Raising a lower bound one Pauli string at a time: 4 electrons in 4 orbitals of 1,2,4-triazole with its C3–H7 bond stretched to 1.95 Å, in a state of higher spin

1,2,4-triazole (C₂H₃N₃, SMILES c1nc[nH]n1, with its heavy atoms numbered from the left), with its C3–H7 bond stretched from 1.07 to 1.95 Å. Bond lengths in Å: N2–C3 1.31; C3–N4 1.35. We keep 4 electrons in 4 localized RHF/6-31G orbitals, and freeze the other 32. Filled in the mean field: 1 = σ(C3–H7), 2 = π(N2–C3). Empty: 3 = σ*(C3–H7), 4 = π*(N2–C3–N4).

Here we take a higher spin than the mean field has, and keep the same orbitals and geometry.

With 3 up and 1 down electron there are 16 determinants, which fit in 4 qubits. Qubits 1 and 2 say which orbital has no up electron, as 00, 10, 01 or 11 for orbitals 1 to 4, and qubits 3 and 4 say which holds the down electron. In Pauli strings, with rounded coefficients in millihartree and without its constant or any very small terms, H is defined as this sum:
17 Z1 + 17 X2 + 192 Z2 + 6 Z3 − 13 X4 − 184 Z4 − 52 Z1X2 − 46 Z1Z2 − 84 Z1Z3 + 42 Z1X4 + 11 Z1Z4 + 42 X2Z3 + 11 Z2Z3 − 51 X2X4 − 10 X2Z4 − 10 Z2X4 − 9 Z2Z4 − 7 Z3X4 + 33 Z3Z4 − 2 X1Z2X3 − 2 Y1Y2X3 − 7 Z1Z2Z3 − 16 Z1X2X4 + 9 Z1X2Z4 + 4 Z1Z2Z4 − 2 X1X3Z4 − 2 X1Y3Y4 − 7 Z1Z3Z4 − 16 X2Z3X4 + 9 Z2Z3X4 + 4 Z2Z3Z4 + 2 X1X2X3X4 − 4 X1X2X3Z4 − 4 X1X2Y3Y4 − 4 X1Z2X3X4 + 13 X1Z2X3Z4 + 13 X1Z2Y3Y4 − 4 Y1Y2X3X4 + 13 Y1Y2X3Z4 + 13 Y1Y2Y3Y4 − 87 Z1X2Z3X4 − 21 Z1X2Z3Z4 − 21 Z1Z2Z3X4 − 10 Z1Z2Z3Z4

E₀ is the lowest eigenvalue of this H. Its energy is linear in the moments, the expectation values of Pauli strings. As H is real, we can take the state to be real, so that strings with an odd number of Y's have moment zero. Minimizing ⟨H⟩ over all values of the moments that meet a chosen set of necessary conditions is a semidefinite program, and gives a lower bound (the moment or sum-of-squares hierarchy, or bootstrap).

The conditions that we impose are:
- Box bounds: every moment is within ±1.
- The square O†O has ⟨O†O⟩ ≥ 0 for every real combination O of the operators in a chosen basis, so that their moment matrix ⟨A†B⟩ is positive semidefinite. The basis can hold 1 and any string, times i if it has an odd number of Y's. Products follow from X² = Y² = Z² = 1, XY = iZ, YZ = iX and ZX = iY. A moment enters the program when it first appears in H or in a condition, so a larger basis can bring new unknowns. So we test a candidate on the known part of its matrix, leaving out the operators whose products with it are new moments.

This H is small enough to diagonalize, so we do that first. To make a trial state, we take the main kets of the exact lowest state, and optimize and round their amplitudes. This trial state, which we don't normalize, gives an upper bound. Its kets give the qubits in order, with Z = 1 on 0 and Z = −1 on 1.
ψ = 100|1110⟩ + 12|1011⟩ + 9|0100⟩ + 6|1010⟩ + 5|0000⟩ + 3|0001⟩ + 3|0101⟩
Its energy is U ≈ −551.316. By the gap we mean U minus the lower bound, and by a gain or loss a rise or fall of the lower bound. We also use E₀ to judge our progress and decide when to stop.

We start with these operators in the basis:
Basis: 1, X1, iY1, Z1, X2, iY2, Z2, X3, iY3, Z3, X4, iY4, Z4
The bound is then −848.4.

At each step we look for single operators or small groups that would rule out the current minimizer, and shortlist them, mainly by cheap estimates that use ψ. We try each candidate by solving again, and keep the one that raises the bound most per operator. Those that we show or work through are picked afterwards: the winner, and a sample that favours large gains and violations. Choices are made before rounding, and ties or very near ties are broken arbitrarily. Gains, losses and computed bounds follow from the rounded gaps, so a very small gain or loss shows as zero. Moments, matrix entries, weights and other diagnostics are each rounded from unrounded values, so they can disagree in the last digits, or show as zero when small. Numbers are computed in floating point unless they are called proved. Proved bounds are rounded outwards, and the windows between them come from the printed numbers. By the minimizer we mean the optimal moments, taken near their analytic centre if they aren't unique.

The dual solution is a certificate: it writes ⟨H⟩ as the bound plus nonnegative terms, such as weighted squares. A term's slack is its value in ψ, so the slacks add up to the gap and show where the bound, or ψ, falls short. In a tight certificate, an operator's square can therefore have a large weight only if the operator nearly annihilates ψ. A certificate's split into squares isn't unique, so squares that we quote in different places can come from different splits.

Step 1. The gap is 297.1. We try 50 candidates, and show 8.
Terms with most slack, taking at most one from each block: 87(1 − ⟨Z1X2Z3X4⟩) has 66; 21(1 − ⟨Z1Z2Z3X4⟩) has 21.
(a) The minimizer has ⟨Z1Z2Z3Z4⟩ = 1 (−0.99 in ψ), ⟨Z1Z2Z3X4⟩ = 1 (0.01 in ψ; coefficient −21 in ⟨H⟩, counting every term with this moment), ⟨Z1X2Z3X4⟩ = 1 (0.24 in ψ; coefficient −87 in ⟨H⟩) and ⟨Y2Y4⟩ = 0.12. For O = Z1Z2Z3X4 − 0.6 iY2 + 0.6 iY4 − 0.6,
⟨O†O⟩ = 2.08 − 1.2⟨Z1X2Z3X4⟩ − 1.2⟨Z1Z2Z3Z4⟩ − 1.2⟨Z1Z2Z3X4⟩ − 0.72⟨Y2Y4⟩ = 2.08 − 1.20 − 1.20 − 1.20 − 0.09 = −1.61, against 2.8 in ψ.
Adding Z1Z2Z3X4 would bring in 4 new moments, and constrain ⟨Z1X2Z3X4⟩, ⟨Z1Z2Z3X4⟩, ⟨Z1Z2Z3Z4⟩, ⟨Z1Z2Z3⟩ and ⟨Z2Z3X4⟩, whose box-bound terms have slack 66 + 21 + 20 + 14 + 9 = 130. It gains 106.6.
(b) The minimizer has ⟨Z1Z2Z3⟩ = 1 (−0.96 in ψ), ⟨Z3⟩ = −1.00 and ⟨Z1Z2⟩ = 1.00. For O = Z3 − Z1Z2Z3 + 1,
⟨O†O⟩ = 3 − 2⟨Z1Z2⟩ + 2⟨Z3⟩ − 2⟨Z1Z2Z3⟩ = 3.00 − 2.00 − 2.00 − 2.00 = −3.00, against 1.1 in ψ.
Adding Z1Z2Z3 would bring in the new moments ⟨X1Z2Z3⟩, ⟨Z1X2Z3⟩ and ⟨Z1Z2X3⟩, and constrain ⟨Z1Z2Z3X4⟩, ⟨Z1Z2Z3Z4⟩ and ⟨Z1Z2Z3⟩, whose box-bound terms have slack 21 + 20 + 14 = 55. It gains 57.1.
Gains from other candidates: Z1X4 → 17.5; Z2Z3 → 32.1; Z2Z3X4 → 58.3; X1Z2X3Z4 → 22.9; Z1X2Z3X4 → 121.5; Z1X2Z3Z4 → 105.6.
We keep Z1X2Z3X4. The new certificate has Z1X2Z3X4 in the square of Z1X2Z3X4 − 0.85 Z2 + 0.46 iY2 − 1.92 + …, with weight 23, and its cross terms with Z1X2Z3X4 supply all of the coefficient −87 of ⟨Z1X2Z3X4⟩ in ⟨H⟩.

Step 2. The gap is 175.6. We try 50 candidates, and show 12.
(a) The minimizer has ⟨Z1Z2Z3Z4⟩ = 1 (−0.99 in ψ), ⟨Z1Z3⟩ = 1.00 and ⟨Z2Z4⟩ = −0.98. For O = Z2 + Z4 − Z1Z2Z3,
⟨O†O⟩ = 3 + 2⟨Z2Z4⟩ − 2⟨Z1Z3⟩ − 2⟨Z1Z2Z3Z4⟩ = 3.00 − 1.96 − 2.00 − 2.00 = −2.96, against 1.0 in ψ.
Adding Z1Z2Z3 would bring in the new moments ⟨X1Z2Z3⟩ and ⟨Z1Z2X3⟩, and constrain ⟨Z1Z2Z3Z4⟩ and ⟨Z1Z2Z3⟩, whose box-bound terms have slack 20 + 14 = 34. It gains 52.6.
(b) For O = Z1 − Z3 − Z2Z3Z4,
⟨O†O⟩ = 3 − 2⟨Z1Z3⟩ − 2⟨Z1Z2Z3Z4⟩ + 2⟨Z2Z4⟩ = 3.00 − 2.00 − 2.00 − 1.96 = −2.96, against 1.0 in ψ.
Adding Z2Z3Z4 would bring in 4 new moments, and constrain ⟨Z1Z2Z3Z4⟩, ⟨Z2Z3X4⟩ and ⟨Z2Z3Z4⟩, whose box-bound terms have slack 20 + 9 + 8 = 37. It gains 38.0.
Gains from other candidates: iZ1Y2 and X2Z4 → 41.0; Z1X3, Z1Z2X3 and iZ2Y3Z4 → 43.0; Z2Z3 → 33.5; Z3X4 → 34.4; X1Z2Z4 → 14.2; Z1Z2X4 → 33.5; Z1Z2Z4 → 37.9; X1X3X4, X2Z3Z4 and iZ1Y2Z3Z4 → 66.7; Z2Z3X4 → 41.4; iY1Y2Y3Z4 → 22.7.
We keep Z1Z2Z3. To see why Z1Z2Z3 and Z3 go together, note that Z1Z2Z3|1110⟩ = Z3|1110⟩. So this ket of ψ is annihilated by Z1Z2Z3 − Z3. Its square averages to 0.10 in ψ, against 1.0 for Z1Z2Z3 alone. The new certificate has Z1Z2Z3 in the square of Z1Z2Z3 − 0.6 Z3 − 0.47 Z2 − 0.4 X4 + …, with weight 34.

Step 3. The gap is 123.0. We try 50 candidates, and show 13.
Terms with most slack: the square of Z3 − 0.84 Z1Z2Z3 + 0.72 Z1 + 0.98 + … with weight 17 has 15; 13(1 + ⟨X1Z2Y3Y4⟩) has 12.
(a) The minimizer has ⟨Z1Z2Z4⟩ = −1 (0.98 in ψ), ⟨Z1⟩ = −0.84 and ⟨Z2Z4⟩ = −1.00. For O = iY1 − X1Z2Z4 − 0.9 X1,
⟨O†O⟩ = 2.81 + 2⟨Z1Z2Z4⟩ + 1.8⟨Z1⟩ + 1.8⟨Z2Z4⟩ = 2.81 − 2.00 − 1.51 − 1.80 = −2.50, against 1.2 in ψ.
Adding X1Z2Z4 would bring in 4 new moments, and constrain ⟨X1Z2X3Z4⟩ and ⟨Z1Z2Z4⟩, whose box-bound terms have slack 11 + 8 = 19. It gains 12.4.
(b) The minimizer has ⟨Z2Z3⟩ = 0.97 and ⟨Z1Z3Z4⟩ = 1. For O = Z2 − Z3 + Z1Z4,
⟨O†O⟩ = 3 − 2⟨Z2Z3⟩ + 2⟨Z1Z2Z4⟩ − 2⟨Z1Z3Z4⟩ = 3.00 − 1.94 − 2.00 − 2.00 = −2.94, against 1.1 in ψ.
Adding Z1Z4 would bring in the new moment ⟨Z1X3Z4⟩, and constrain ⟨Z1X2Z4⟩, ⟨Z1Z2Z4⟩, ⟨Z2Z3Z4⟩ and ⟨Z1Z3Z4⟩, whose box-bound terms have slack 8 + 8 + 8 + 0 = 24. It gains 27.4.
Gains from other candidates: Z1X2 → 18.4; Z2Z3 → 21.9; Z3Z4 → 19.3; Z1X2Z4 → 27.1; Z1Z2Z4, iX1X2Y3X4 and iY1Y2X3Y4 → 51.3; iY2Z3X4 → 23.4; Z2X3Z4 → 12.4; Z2Z3X4 → 27.3; iZ2Z3Y4 → 18.1; iX1Z2Y3Z4 → 24.5; iY1Y2Y3Z4 → 24.9.
We keep Z1Z4. Note that Z1Z4|1110⟩ = −|1110⟩. So this ket of ψ is annihilated by Z1Z4 + 1. Its square averages to 0.10 in ψ, against 1.0 for Z1Z4 alone. The new certificate has Z1Z4 in the square of Z1Z4 + 0.77 iY4 + 0.3 X2 + 1.59 + …, with weight 15, and its cross terms with Z1Z4 supply all of the coefficient 9 of ⟨Z1X2Z4⟩ in ⟨H⟩.

Step 4. The gap is 95.6. We try 52 candidates, and show 14.
(a) The minimizer has ⟨X1Z2X3⟩ = 1 (−0.16 in ψ; coefficient −2 in ⟨H⟩), ⟨X1Z2X3Z4⟩ = −1 (−0.18 in ψ; coefficient 13 in ⟨H⟩) and ⟨Z4⟩ = 0.94. For O = Z1 − Z1Z4 + iY1Z2X3Z4,
⟨O†O⟩ = 3 − 2⟨Z4⟩ + 2⟨X1Z2X3Z4⟩ − 2⟨X1Z2X3⟩ = 3.00 − 1.88 − 2.00 − 2.00 = −2.88, against 1.0 in ψ.
Adding iY1Z2X3Z4 would bring in 4 new moments, and constrain ⟨Y1Y2X3Z4⟩, ⟨X1Z2X3Z4⟩ and ⟨X1Z2X3⟩, whose box-bound terms have slack 12 + 11 + 2 = 25. It gains 25.8.
(b) The minimizer has ⟨Y1Y2X3X4⟩ = 1 (−0.03 in ψ; coefficient −4 in ⟨H⟩), ⟨X1X2Y3Y4⟩ = 1 (0.04 in ψ; coefficient −4 in ⟨H⟩) and ⟨Z1Z2Z3Z4⟩ = −0.96. For O = Z4 + Z1Z2Z3 − iY1Y2X3Y4,
⟨O†O⟩ = 3 + 2⟨Z1Z2Z3Z4⟩ − 2⟨Y1Y2X3X4⟩ − 2⟨X1X2Y3Y4⟩ = 3.00 − 1.92 − 2.00 − 2.00 = −2.92, against 1.0 in ψ.
Adding iY1Y2X3Y4 would bring in 6 new moments, and constrain ⟨Y1Y2Y3Y4⟩, ⟨Y1Y2X3Z4⟩, ⟨Y1Y2X3X4⟩, ⟨X1X2Y3Y4⟩ and ⟨Y1Y2X3⟩, whose box-bound terms have slack 12 + 12 + 4 + 4 + 2 = 34. It gains 26.2.
Gains from other candidates: Z1X2 → 8.7; Z1X2, X1Z2X3X4 and X1Z2Y3Y4 → 69.7; Z1X2, X1Z2X3Z4 and Y1Y2X3Z4 → 61.0; iY1Z2X3 → 12.9; iZ1X2Y4, X1Z2X3Z4 and Y1Y2X3Z4 → 73.5; iZ2Z3Y4 → 12.9; X1Z2X3Z4 → 21.8; iX1Z2Y3X4 → 17.2; X1Z2Y3Y4 → 17.3; iX1Z2Y3Z4 → 24.1; Y1Y2Y3Y4 → 12.8; Y1Z2Y3X4 → 9.2.
We keep iY1Y2X3Y4. The new certificate has iY1Y2X3Y4 in the square of Z3 + X4 − 0.8 iY1Y2X3Y4 + 0.97 + …, with weight 8.2, and its cross terms with iY1Y2X3Y4 supply all of the coefficient 13 of ⟨Y1Y2Y3Y4⟩ in ⟨H⟩.

In tables, O combines the new operators, and perhaps some already in the basis, so that its square has a negative average at the minimizer.

Step 5. The gap is 69.4. We try 50 candidates, and show 7.
Terms with most slack: the square of Z3 − 0.63 Z1X2Z3X4 + 0.6 X4 + 1.12 + … with weight 17 has 15; 13(1 + ⟨X1Z2Y3Y4⟩) has 12.
The off-diagonal moments that lower the minimizer's energy most, relative to ψ, are ⟨X1Z2Y3Y4⟩ = −1 (−0.07 in ψ; coefficient 13 in ⟨H⟩), ⟨Y1Y2X3Z4⟩ = −0.96 (−0.09 in ψ; coefficient 13 in ⟨H⟩), ⟨X1Z2X3Z4⟩ = −1 (−0.18 in ψ; coefficient 13 in ⟨H⟩) and ⟨Z2Z3X4⟩ = −1 (−0.02 in ψ; coefficient 9 in ⟨H⟩).
add | O | ⟨O†O⟩ | in ψ | gain
X1X3, Z2X4, iX1Z2Y3 | Z3 − X1X3 + Z2X4 − iX1Z2Y3 | −3.9 | 2.5 | 35.9
Y1Y3Z4 | Z1Z2Z3 + 0.7 Z4 − 0.7 Y1Y3Z4 | −0.78 | 0.54 | 11.0
iX1Z2X3Y4 | Z3 + Z4 − iX1Z2X3Y4 | −2.9 | 1.1 | 29.0
X1Z2X3Z4 | Z2 + Z4 − X1Z2X3Z4 | −2.9 | 1.0 | 24.2
iX1Z2Y3Z4 | iX1Z2Y3Z4 + 0.7 Z3 + 0.7 X4 | −0.89 | 1.6 | 23.6
iY1Y2Y3Z4 | Z1Z2Z3 + 0.7 Z4 + 0.7 iY1Y2Y3Z4 | −0.78 | 0.46 | 10.0
iZ1Y2Z3X4 | Z3 − Z1Z2Z3 − Z1X2Z3X4 + iZ1Y2Z3X4 | −0.81 | 0.16 | 11.5
We keep iX1Z2X3Y4. The new certificate has iX1Z2X3Y4 in the square of Z3 + X4 − 0.56 iX1Z2X3Y4 + 1.37 + …, with weight 12, and its cross terms with iX1Z2X3Y4 supply all of the coefficient 13 of ⟨X1Z2Y3Y4⟩ in ⟨H⟩.

Step 6. The gap is 40.4. We try 51 candidates, and show 8.
Terms with most slack: the square of Z3 + 0.75 X4 + 0.64 Z1 + 1.06 + … with weight 17 has 15; 9.0(1 + ⟨Z2Z3X4⟩) has 9; 4.0(1 − ⟨X1X2X3Z4⟩) has 3.6.
(a) The minimizer has ⟨Z2Z3X4⟩ = −1 (−0.02 in ψ; coefficient 9 in ⟨H⟩), ⟨Z1Z2⟩ = 0.97, ⟨Z1Z4⟩ = −0.93 and ⟨Z1Z3X4⟩ = 0.03. For O = Z1X4 + Z1Z2Z3 − 0.6 Z3 − 0.6 iY4,
⟨O†O⟩ = 2.72 + 2⟨Z2Z3X4⟩ − 1.2⟨Z1Z3X4⟩ + 1.2⟨Z1Z4⟩ − 1.2⟨Z1Z2⟩ = 2.72 − 2.00 − 0.04 − 1.12 − 1.16 = −1.60, against 0.38 in ψ.
Adding Z1X4 would bring in the new moments ⟨Z1Z2X4⟩ and ⟨Z1X3X4⟩, and constrain ⟨Z2Z3X4⟩, whose box-bound term has slack 8.9. It gains 21.5.
(b) The minimizer has ⟨X1X2X3Z4⟩ = 1 (0.10 in ψ; coefficient −4 in ⟨H⟩), ⟨X1X3Z4⟩ = 1 (0.17 in ψ; coefficient −2 in ⟨H⟩) and ⟨X2⟩ = 0.02. For O = X1Z2X3Z4 − 0.7 iY2 − 0.7 Z2,
⟨O†O⟩ = 1.98 − 1.4⟨X1X2X3Z4⟩ − 1.4⟨X1X3Z4⟩ + 0.98⟨X2⟩ = 1.98 − 1.40 − 1.40 + 0.02 = −0.80, against 1.7 in ψ.
Adding X1Z2X3Z4 would bring in 5 new moments, and constrain ⟨X1X2X3Z4⟩ and ⟨X1X3Z4⟩, whose box-bound terms have slack 3.6 + 1.7 = 5.3. It gains 8.2.
Gains from other candidates: Z1X2, iY1X2X3Z4 and iZ1Y2Z3X4 → 29.8; Z1Z3 and Z1Z2X4 → 19.2; X1X2X3 → 5.9; iZ2Z3Y4 → 11.8; X1X2X3Z4 → 6.7; iZ1Z2Z3Y4 → 11.7.
We keep Z1X4. Note that Z1X4|1110⟩ = −X4|1110⟩. So this ket of ψ is annihilated by Z1X4 + X4. Its square averages to 0.048 in ψ, against 1.0 for Z1X4 alone. The new certificate has Z1X4 in the square of Z1X4 + 0.97 iY2 − 0.9 X2 + 0.68 X4 + …, with weight 14.

Step 7. The gap is 18.89. We try 50 candidates, and show 6.
Terms with most slack: the square of Z1 − 0.87 Z4 − 0.49 Z1X2Z3X4 + 1.23 + … with weight 26 has 4.1; 4.0(1 − ⟨X1X2X3Z4⟩) has 3.6.
Off the diagonal, the energy is lowered most by ⟨X2Z3X4⟩ = 0.12 (−0.22 in ψ; coefficient −16 in ⟨H⟩), ⟨Y1Y2Y3Y4⟩ = −0.43 (−0.08 in ψ; coefficient 13 in ⟨H⟩) and ⟨X1Z2X3Z4⟩ = −0.48 (−0.18 in ψ; coefficient 13 in ⟨H⟩).
add | O | ⟨O†O⟩ | in ψ | gain
iZ1Y2X4 | iZ1Y2X4 − 0.7 iY1Y2X3Y4 + 0.7 Z1X2Z3X4 | −0.72 | 0.41 | 7.26
iY2Z3X4 | Z1X2Z3X4 − 0.9 Z2 + 0.9 iY2Z3X4 − 0.9 | −0.57 | 0.10 | 7.28
X1X2X3X4 | X1X2X3X4 + 0.6 iY4 − 0.6 iY1Y2X3Y4 + 0.6 | −1.6 | 0.95 | 6.71
iX1Y2X3X4 | Z2 + 0.8 iX1Y2X3X4 + 0.7 Z4 | −1.0 | 0.80 | 3.92
iX1Y2Y3Y4 | iY2 − 0.7 X2 − 0.7 iX1Y2Y3Y4 | −0.68 | 0.63 | 4.09
Y1X2X3Y4 | Y1X2X3Y4 − 0.6 Z1X4 − 0.6 Z1Z4 − 0.6 iY1Y2X3Y4 | −1.5 | 0.91 | 8.91
We keep Y1X2X3Y4. Note that Y1X2X3Y4|1110⟩ = iY1Y2X3Y4|1110⟩. So this ket of ψ is annihilated by Y1X2X3Y4 − iY1Y2X3Y4. Its square averages to 0.083 in ψ, against 1.0 for Y1X2X3Y4 alone. The new certificate has Y1X2X3Y4 in the square of Z2 − 0.66 Y1X2X3Y4 + 0.63 iY1Y2X3Y4 + 0.96 + …, with weight 23.

Step 8. The gap is 9.98. We try 51 candidates, and show 12.
Terms with most slack: the square of Z4 − 0.87 Z1 + 0.55 Z1X2Z3X4 − 1.53 + … with weight 25 has 3.0; 2.0(1 − ⟨X1Y3Y4⟩) has 1.9.
(a) The minimizer has ⟨X1X3Z4⟩ = 1 (0.17 in ψ; coefficient −2 in ⟨H⟩) and ⟨Z3⟩ = −0.92. For O = Z1X2X4 − 0.7 Y1X2X3Y4 + 0.7 Z1X2Z3X4,
⟨O†O⟩ = 1.98 − 1.4⟨X1X3Z4⟩ + 1.4⟨Z3⟩ = 1.98 − 1.40 − 1.29 = −0.71, against 0.37 in ψ.
Adding Z1X2X4 would bring in the new moment ⟨X1X2X4⟩. It gains 6.32.
(b) The minimizer has ⟨X1Y3Y4⟩ = 1 (0.05 in ψ; coefficient −2 in ⟨H⟩), ⟨Z1Z2⟩ = 0.97, ⟨Z3X4⟩ = 0.02 and ⟨Z1Z2Z3X4⟩ = 0.02. For O = Z3 + iX1X3Y4 + 0.6 X4 − 0.6 Z1Z2Z3,
⟨O†O⟩ = 2.72 − 2⟨X1Y3Y4⟩ + 1.2⟨Z3X4⟩ − 1.2⟨Z1Z2⟩ − 1.2⟨X1X3Z4⟩ − 0.72⟨Z1Z2Z3X4⟩ = 2.72 − 2.00 + 0.02 − 1.16 − 1.20 − 0.01 = −1.63, against 1.3 in ψ.
Adding iX1X3Y4 would bring in the new moments ⟨X1X3X4⟩ and ⟨Y1X2Y3Z4⟩. It gains 2.97.
Gains from other candidates: iX1Y4 → 1.20; Z2Z3 → 4.28; Z1X2Z3 → 6.22; iZ1Y2X4 → 6.29; X1Y3Y4 → 4.80; iX1Y3Z4 → 4.88; Z1X3Z4 → 1.13; iY2Z3X4 → 5.07; X1X2X3Z4 → 2.41; Y1Z2X3Y4 → 3.27.
We keep Z1X2X4. Note that Z1X2X4|1110⟩ = −Z1X2Z3X4|1110⟩. So this ket of ψ is annihilated by Z1X2X4 + Z1X2Z3X4. Its square averages to 0.048 in ψ, against 1.0 for Z1X2X4 alone. The new certificate has Z1X2X4 in the square of Z1X2Z3X4 + 0.76 Z1X2X4 − 0.46 Z1 − 1.38 + …, with weight 20, and its cross terms with Z1X2X4 supply −14 of the coefficient −51 of ⟨X2X4⟩ in ⟨H⟩.

Step 9. The gap is 3.66. We try 51 candidates, and show 8.
Terms with most slack: 2.0(1 − ⟨X1Y3Y4⟩) has 1.9; the square of Z3 + 0.83 Z4 − 0.8 Z1Z2Z3 − 0.87 + … with weight 20 has 1.0.
(a) The minimizer has ⟨X1Y3Y4⟩ = 1 (0.05 in ψ; coefficient −2 in ⟨H⟩) and ⟨Z4⟩ = 0.96. For O = Z4 + X1Y3Y4 − 1.4,
⟨O†O⟩ = 3.96 − 2.8⟨Z4⟩ − 2.8⟨X1Y3Y4⟩ = 3.96 − 2.69 − 2.80 = −1.53, against 1.1 in ψ.
Adding X1Y3Y4 would bring in 4 new moments, and constrain ⟨X1Y3Y4⟩, whose box-bound term has slack 1.90. It gains 3.32.
(b) The minimizer has ⟨Z1⟩ = −0.95. For O = iY1 − 0.7 X1 − 0.7 Z1Y3Y4,
⟨O†O⟩ = 1.98 + 1.4⟨Z1⟩ − 1.4⟨X1Y3Y4⟩ = 1.98 − 1.33 − 1.40 = −0.75, against 0.54 in ψ.
Adding Z1Y3Y4 would bring in 5 new moments, and constrain ⟨X1Y3Y4⟩, whose box-bound term has slack 1.90. It gains 1.36.
Gains from other candidates: iX1Z2Y3 → 0.88; iX1Y3X4 → 2.39; Y1X3Y4 → 1.33; iX1Y2Y3Y4 → 1.98; X1Z2Y3Y4 → 3.15; Y1Z2X3Y4 → 3.12.
We keep X1Y3Y4.

If a square averages to −v at the minimizer, forcing it up to zero should raise the bound by about kv²/2, where k is its stiffness. A new operator often gains more than that, since it allows other squares too. One extra solve gives the stiffness of every square: 1/k = gᵀ(∇²Φ)⁻¹g, where g is the gradient of that average with respect to the independent moments, and Φ = −μ Σ log det is the interior-point solver's barrier, summed over the blocks and scalar inequalities, at the central path's point with μ = gap/200. These estimates can be a poor guide, so we leave them out at steps where box bounds account for much of the gap, and out of a step's table, or its set of worked examples, if that has an estimate far above the gap.

Step 10. The gap is 0.339. We try 50 candidates, and show 9.
The minimizer has ⟨X1X3⟩ = 0 (0.19 in ψ; coefficient 0 in ⟨H⟩), ⟨Z2Z3⟩ = 0.939, ⟨Z2Z4⟩ = −0.982 and ⟨X1Z2X3Z4⟩ = −0.111. For O = X4 − iZ2Y4 − 0.7 iX1Z2X3Y4 + 0.6 X1Y3Y4,
⟨O†O⟩ = 2.85 + 2⟨Z2Z4⟩ + 1.4⟨X1Z2X3Z4⟩ + 1.4⟨X1X3⟩ − 0.84⟨Z2Z3⟩ = 2.850 − 1.964 − 0.155 + 0.000 − 0.789 = −0.058, against 0.10 in ψ.
Adding iZ2Y4 would bring in the new moments ⟨Y1Z2Y4⟩ and ⟨Z2Y3Y4⟩, and give the enlarged matrix the lowest eigenvalue −0.061, whose eigenvector's square has stiffness 0.37, which suggests a gain of 0.001. It gains 0.302.
Gains from other candidates: iY1Z2X3 → 0.302; Z1X2Z3 → 0.247; X1X3X4 → 0.199; iX1X3Y4 → 0.222; iX1Y3Z4 → 0.267; Z1Z3Z4 → 0.177; X1Z2X3Z4 → 0.302; Y1Y2X3X4 → 0.299.
We keep iZ2Y4.

With 10 operators added, the bound is −551.353 and the gap is 0.037. We stop here, because little is left to gain in this way.

Putting every allowed operator into the basis would leave a gap of 0.037.

To see which of the first 9 choices still matter, we take each out of the final basis in turn:
operators | gain when added | loss if removed now
Z1X2Z3X4 | 121.5 | 51.1
Z1Z2Z3 | 52.6 | 50.7
Z1Z4 | 27.4 | 10.33
iY1Y2X3Y4 | 26.2 | 17.68
iX1Z2X3Y4 | 29.0 | 7.86
Z1X4 | 21.5 | 13.08
Y1X2X3Y4 | 8.91 | 8.22
Z1X2X4 | 6.32 | 4.14
X1Y3Y4 | 3.32 | 2.489

A cheaper search takes the candidate with the highest score per operator at each step, without trying the others. Let −v be the lowest eigenvalue that the candidate's block would have at the minimizer, and s the average in ψ of that eigenvector's square. From the same start, each score picks up to 10 operators, and stops sooner if it finds no candidate that fits. These are its picks, and the gap after each:
By the violation v: Z1Z2Z3 → 240.0; Z1Z2Z3Z4 → 202.9; iY1Y2X3Y4 → 177.5; X1Z2X3Z4 → 146.6; Z3X4 → 102.8; Z1X2 → 42.7; Y1Y2Y3Y4 → 32.7; iY1X2Y3Y4 → 10.35; X1Z2X3 → 3.59; iZ1X2Z3Y4 → 1.143.
By the relative violation v/(v + s): Z2X4 → 286.9; X2Z4 → 277.7; X1Z3Z4 → 275.9; Z1Z3 → 218.9; Z1Z3X4 → 152.8; Z1X4 → 129.4; X2Z3 → 109.2; Z1Z2Z3X4 → 89.3; Z1Z2X4 → 81.3; iZ1Z2Y4 → 73.3.
By their product v²/(v + s): Z2Z3 → 265.0; Z1Z2Z3Z4 → 193.6; iX1Z2X3Y4 → 170.6; Y1Y2X3X4 → 143.7; Y1Y2Y3Y4 → 127.2; Z1X2Z3X4 → 22.50; X1X3X4 → 17.97; iY2X4 → 7.01; iZ1Y2X4 → 1.149; X1Y2X3Y4 → 0.642.
The search above left 0.037 after 10 operators.

The sum-of-squares certificate for the conditions that we chose, rounded to rational numbers and verified in exact arithmetic, proves E₀ ≥ −551.353. These are some of its main squares:
weight | operator | slack
73 | iY4 + 0.47 iZ2Y4 + 0.43 X4 − 0.47 + … | 0.017
56 | Z2 − 0.39 Z1X2Z3X4 − 0.34 Z1Z2Z3 + 0.43 + … | 0.004
51 | Z4 + 0.54 Z1X2Z3X4 + 0.36 Z3 − 1.13 + … | 0.010
24 | Z1 − 0.55 X2 + 0.54 iY2 − 0.47 Z3 + … | 0.001
13 | Z1X4 + 0.79 X4 − 0.48 Z1Z4 + 0.39 Z1X2Z3X4 + … | 0.002
11 | Z3 − 0.6 iY1Y2X3Y4 + 0.59 Y1X2X3Y4 − 0.56 Z1Z2Z3 + … | 0.001

With the trial state, we have proved −551.353 ≤ E₀ ≤ −551.315, a window of 0.038. Our earlier diagonalization gave E₀ ≈ −551.3526, so the lower bound is off by 0.0004 and the upper by 0.0376.